Two-dimensional OHe⁹⁺ at a bond length of 1.5, odd in x: a moment bootstrap for the energy, and which identities to add

An electron moves in the xz plane around two fixed nuclei on the z axis: A, of charge 8, at z = −0.75, and B, of charge 2, at z = 0.75. Its distances are a from A and b from B. E is the lowest level that is odd in x. In atomic units, without the constant Coulomb energy between A and B,
  H = −∇²/2 + V, with V = −8/a − 2/b.
A large variational calculation gives E ≈ −15.5456 (computed), and the continuum for this symmetry starts at 0. The task is to prove a lower bound without a basis set.

The configurations are |a − b| ≤ 1.5 ≤ a + b. Let c = (a² + b² − 2.25)/(2ab), the cosine of the angle between the directions to A and B. The lowest state is unique and has no nodes beyond those that its symmetry forces, so it is χ times a function of a and b, where χ = x. As ∇²χ = 0, ∇²(χf) = χΔf, where Δf = ∇²f + 2∇χ·∇f/χ. Then
  |∇a|² = 1, |∇b|² = 1, ∇a·∇b = c, Δa = 3/a, Δb = 3/b.

Let ψ be the lowest state, ⟨X⟩ the mean of X with weight |ψ|², and g = ∇ ln(ψ/χ). For any function f, ⟨f(H − E)⟩ = 0, which after integrating by parts reads
  ⟨f|g|²/2 + f(V − E) − Δf/4⟩ = 0.
For any vector field Y, integrating by parts gives
  ⟨Y·g + div Y/2⟩ = 0,
where div includes the weight |χ|², so that div(h∇v) = ∇h·∇v + hΔv. Here Y and ∇f must stay bounded near the charges, have no jumps, and grow at most like a power, so that no boundary term is left. The bootstrap keeps a few of these identities, forgets that they come from a wave function, and allows any probability distribution of the configuration and of g that satisfies them. The bound is the lowest energy of any allowed distribution. An identity that this distribution already satisfies can't improve it alone. One that it violates may not either, if other distributions tie with it. To prove a bound, add the identities with multipliers, so that f and Y become sums. Completing the square in g gives
  ⟨f(V − E) − Δf/4 + div Y/2 − |Y|²/(2f)⟩ ≤ 0, provided that f ≥ 0.
So if the function in these brackets is nowhere negative with E₀ in place of E, then (E − E₀)⟨f⟩ ≥ 0, and E ≥ E₀. “Proved” means that this was verified rigorously for all configurations by Bernstein subdivision. Proved bounds are rounded down, and the gaps and their percentages come from the bounds and E as printed. Limits are for ε → 0⁺, and a vanishing probability can still add to a mean that is large there. The distributions are rounded, so they meet even the kept identities only to within about 3% of their terms.

Each round scans a list of 30 simple identities for single additions, taking each f with its matching Y. It also looks for groups, by adding all the identities up to some degree and, if they gain, dropping the least useful in turn. It sets aside additions that gain too little, are numerically doubtful, or would bring more than 6 new identities or 17 in all. Of the rest it keeps the one with the largest estimate of ln(old gap/new gap)/(n + 1), even if another has a better bound. Here n is the number of identities added, and the gap is to the computed E. Any other additions shown are picked afterwards, and only if their bounds are worse and don't nearly tie. The tests on the distributions also come afterwards, and play no part in the choice.

Start with (1), (2) and (3):
  (1) f = 1: ⟨|g|²⟩/2 − 8⟨1/a⟩ − 2⟨1/b⟩ − E = 0.
  (2) Y = ∇a: ⟨∇a·g⟩ + 3⟨1/a⟩/2 = 0.
  (3) Y = ∇b: ⟨∇b·g⟩ + 3⟨1/b⟩/2 = 0.
With f = 1 and Y = 5.34∇a + 1.34∇b, E ≥ −22.4 is proved, which leaves a gap of 6.9 to the computed E.
The allowed distribution with the lowest energy is about this one (computed), which no wave function has:
  probability 1 at a = 0.5, b = 2 (on the axis, on the side of A), with g = −5.34∇a − 1.3∇b
  probability 3.9ε at a = 1.5 + ε, b = ε (at B), with g = −5.34∇a − 1.3∇b
  probability 2.4ε at a = ε, b = 1.5 + ε (at A), with g = −5.34∇a − 1.3∇b

Round 1. Some of the candidate identities, tested on this distribution with E = −22.4:
  (4) f = b: ⟨b|g|²⟩/2 − 3⟨1/b⟩/4 − 2 − 8⟨b/a⟩ − E⟨b⟩ = 0.
    Here the left side is 44.1 − 3.3 − 2.0 − 60.8 + 44.8 ≈ 22.8.
  (5) Y = b∇a: ⟨b∇a·g⟩ + 3⟨b/a⟩/2 + ⟨c⟩/2 = 0.
    Here the left side is −13.3 + 11.4 + 0.5 ≈ −1.4.
  (6) Y = b∇b: ⟨b∇b·g⟩ + 2 = 0.
    Here the left side is −13.3 + 2.0 ≈ −11.3.
  (7) f = a: ⟨a|g|²⟩/2 − 3⟨1/a⟩/4 − 8 − 2⟨a/b⟩ − E⟨a⟩ = 0.
    Here the left side is 11.0 − 3.3 − 8.0 − 12.2 + 11.2 ≈ −1.3.
  (8) Y = a∇a: ⟨a∇a·g⟩ + 2 = 0.
    Here the left side is −3.32 + 2.00 ≈ −1.32.
  (9) Y = a∇b: ⟨a∇b·g⟩ + 3⟨a/b⟩/2 + ⟨c⟩/2 = 0.
    Here the left side is −3.32 + 9.15 + 0.50 ≈ 6.33.
  (10) f = b²: ⟨b²|g|²⟩/2 − 2 − 8⟨b²/a⟩ − 2⟨b⟩ − E⟨b²⟩ = 0.
    Here the left side is 88 − 2 − 107 − 4 + 90 ≈ 65.
  (11) Y = b²∇a: ⟨b²∇a·g⟩ + 3⟨b²/a⟩/2 + ⟨bc⟩ = 0.
    Here the left side is −26.6 + 20.1 + 2.0 ≈ −4.5.
  (12) Y = b²∇b: ⟨b²∇b·g⟩ + 5⟨b⟩/2 = 0.
    Here the left side is −26.6 + 5.0 ≈ −21.6.
  (13) f = a³: ⟨a³|g|²⟩/2 − 15⟨a⟩/4 − 2⟨a³/b⟩ − 8⟨a²⟩ − E⟨a³⟩ = 0.
    Here the left side is 2.8 − 1.9 − 26.5 − 2.0 + 2.8 ≈ −24.8.
  (14) Y = a³∇a: ⟨a³∇a·g⟩ + 3⟨a²⟩ = 0.
    Here the left side is −0.830 + 0.750 ≈ −0.080.
  (15) Y = a³∇b: ⟨a³∇b·g⟩ + 3⟨a³/b⟩/2 + 3⟨a²c⟩/2 = 0.
    Here the left side is −0.8 + 19.8 + 0.4 ≈ 19.4.
Adding identities to those kept so far would give (computed):
  (4), (5) and (6): E ≥ −15.8
  (7), (8) and (9): E ≥ −16.2
  (10), (11) and (12): E ≥ −16.4
  (13), (14) and (15): E ≥ −15.7
Keep (13), (14) and (15). Leaving one of them out would give, for example (computed):
  (13) and (14) alone: no gain (meaning under about 1% of what is left to gain)
With f = 1 + 0.04a³ and Y = (5.345 − 0.3a³)∇a + (0.058 + 0.5a³)∇b, E ≥ −15.68 is proved, which leaves a gap of 0.13.

Round 2. Adding identities to those kept so far would give (computed):
  (6): E ≥ −15.630
  (8): E ≥ −15.668
  (7), (8) and (9): E ≥ −15.625
  (4) and (9): E ≥ −15.577
Keep (4) and (9). Leaving one of them out would give, for example (computed):
  (4) alone: E ≥ −15.654
  (9) alone: E ≥ −15.639
With f = 1 + 0.066b + 0.01a³ and Y = (5.8665 − 0.29a³)∇a + (−0.0434 + 0.5a + 0.24a³)∇b, E ≥ −15.578 is proved, which leaves a gap of 0.032.

Round 3. Some of the candidate identities:
  (16) Y = ab∇a: ⟨ab∇a·g⟩ + 2⟨b⟩ + ⟨ac⟩/2 = 0.
Adding identities to those kept so far would give (computed):
  (5): E ≥ −15.569
  (12): E ≥ −15.568
  (16): no gain
  (7) and (8): E ≥ −15.576
Keep (12). With f = 1 + 0.0416b + 0.008a³ and Y = (5.6679 − 0.26a³)∇a + (−0.0078 + 0.37a − 0.007b² + 0.255a³)∇b, E ≥ −15.569 is proved, which leaves a gap of 0.023.
The allowed distribution with the lowest energy is about this one (computed), which no wave function has:
  probability 0.68596 at a = 0.444, b = 1.567 (on the side of A), with g = −5.3∇a − 0.15∇b
  probability 0.17 at a = 0.26, b = 1.24 (between A and B, on the side of A), with g = −5.38∇a − 0.078∇b
  probability 0.11 at a = 0.08, b = 1.58 (on the axis, on the side of A), with g = −5.32∇a − 0.0042∇b
  probability 0.031 at a = 0.88, b = 2.38 (on the axis, on the side of A), with g = −4.97∇a − 0.41∇b
  probability 0.003 at a = 1.65, b = 0.15 (on the axis, on the side of B), with g = −4.32∇a − 1.68∇b
  probability 0.00004 at a = 5.65, b = 5.45 (on the side of B), with g = 15.4∇a − 17.9∇b

Round 4. Some of the candidate identities, tested on this distribution with E = −15.569:
  (7) as above.
    Here the left side is 5.58 − 2.71 − 8.00 − 0.56 + 6.07 ≈ 0.38.
  (8) as above.
    Here the left side is −2.09 + 2.00 ≈ −0.09.
  (5) as above.
    Here the left side is −8.19 + 8.23 + 0.09 ≈ 0.13.
  (17) f = a²b: ⟨a²b|g|²⟩/2 − 3⟨a²/b⟩/4 − 2⟨b⟩ − 2⟨a²⟩ − 8⟨ab⟩ − ⟨ac⟩ − E⟨a²b⟩ = 0.
    Here the left side is 4.18 − 0.12 − 3.07 − 0.36 − 4.90 − 0.09 + 4.56 ≈ 0.20.
  (18) Y = a²b∇b: ⟨a²b∇b·g⟩ + 2⟨a²⟩ + ⟨abc⟩ = 0.
    Here the left side is −0.623 + 0.362 + 0.164 ≈ −0.097.
  (19) Y = a²b∇a: ⟨a²b∇a·g⟩ + 5⟨ab⟩/2 + ⟨a²c⟩/2 = 0.
    Here the left side is −1.54 + 1.53 + 0.03 ≈ 0.02.
Adding identities to those kept so far would give (computed):
  (7) and (8): E ≥ −15.5661
  (5): E ≥ −15.5664
  (17), (18) and (19): E ≥ −15.5560
Keep (17), (18) and (19). Leaving one of them out would give, for example (computed):
  (17) and (18) alone: E ≥ −15.5660
  (17) and (19) alone: E ≥ −15.5610
With f = 1 + 0.0105b − 0.0286a³ + 0.044a²b and Y = (5.4254 − 0.42a³ + 0.3a²b)∇a + (0.00963 + 0.26a − 0.004b² + 0.256a³ − 0.08a²b)∇b, E ≥ −15.5563 is proved, which leaves a gap of 0.011.
The allowed distribution with the lowest energy is about this one (computed), which no wave function has:
  probability 0.4006 at a = 0.574, b = 1.648 (on the side of A), with g = −5.32∇a − 0.15∇b
  probability 0.4 at a = 0.204, b = 1.594 (on the side of A), with g = −5.34∇a − 0.048∇b
  probability 0.1 at a = 0.435, b = 1.065 (between A and B, on the side of A), with g = −5.36∇a − 0.12∇b
  probability 0.099 at a = 0.145, b = 1.355 (between A and B, on the side of A), with g = −5.35∇a − 0.038∇b
  probability 0.0004 at a = 3, b = 2 (on the side of B), with g = 0.49∇a − 6∇b
  probability 0.0082ε at a = 1.5 + ε, b = ε (at B), with g = −4.44∇a − 1.4∇b

Round 5. Some of the candidate identities, tested on this distribution with E = −15.5563:
  (7) as above.
    Here the left side is 5.33 − 2.68 − 8.00 − 0.51 + 5.77 ≈ −0.09.
  (8) as above.
    Here the left side is −1.99 + 2.00 ≈ 0.01.
  (20) f = a²: ⟨a²|g|²⟩/2 − 2 − 2⟨a²/b⟩ − 8⟨a⟩ − E⟨a²⟩ = 0.
    Here the left side is 2.50 − 2.00 − 0.26 − 2.96 + 2.69 ≈ −0.03.
  (21) Y = a²∇a: ⟨a²∇a·g⟩ + 5⟨a⟩/2 = 0.
    Here the left side is −0.928 + 0.926 ≈ −0.002.
  (22) Y = a²∇b: ⟨a²∇b·g⟩ + 3⟨a²/b⟩/2 + ⟨ac⟩ = 0.
    Here the left side is −0.271 + 0.195 + 0.082 ≈ 0.006.
  (23) Y = ab∇b: ⟨ab∇b·g⟩ + 2⟨a⟩ + ⟨bc⟩/2 = 0.
    Here the left side is −0.933 + 0.741 + 0.182 ≈ −0.010.
  (5) as above.
    Here the left side is −8.25 + 8.17 + 0.09 ≈ 0.01.
Adding identities to those kept so far would give (computed):
  (7) and (8): E ≥ −15.5545
  (20), (21) and (22): E ≥ −15.5498
  (8): E ≥ −15.5554
  (23): no gain
  (5): E ≥ −15.5552
Keep (20), (21) and (22). Leaving one of them out would give, for example (computed):
  (20) and (22) alone: E ≥ −15.5555
  (20) and (21) alone: E ≥ −15.5530
With f = 1 + 0.0068b − 0.206a² − 0.02906a³ + 0.135a²b and Y = (5.38806 − 1.4a² − 0.2a³ + 0.85a²b)∇a + (0.01595 + 0.18a + 0.25a² − 0.005b² − 0.02a³ − 0.04a²b)∇b, E ≥ −15.55 is proved, which leaves a gap of 0.0044.

Round 6. Adding identities to those kept so far would give (computed):
  (5): no gain
  (6): E ≥ −15.5478
  (11): E ≥ −15.5486
  (8): no gain
Keep (6). With f = 1 − 0.0006b − 0.208a² − 0.0336a³ + 0.138a²b and Y = (5.32866 − 1.4a² − 0.221a³ + 0.863a²b)∇a + (0.0544 + 0.138a − 0.04b + 0.25a² + 0.0079b² − 0.017a³ − 0.043a²b)∇b, E ≥ −15.5479 is proved, which leaves a gap of 0.0023.
One more round was tried, but did not end in a better proved bound.

With 16 identities, the gap is 0.034% of the first one, and 0.015% of the binding energy.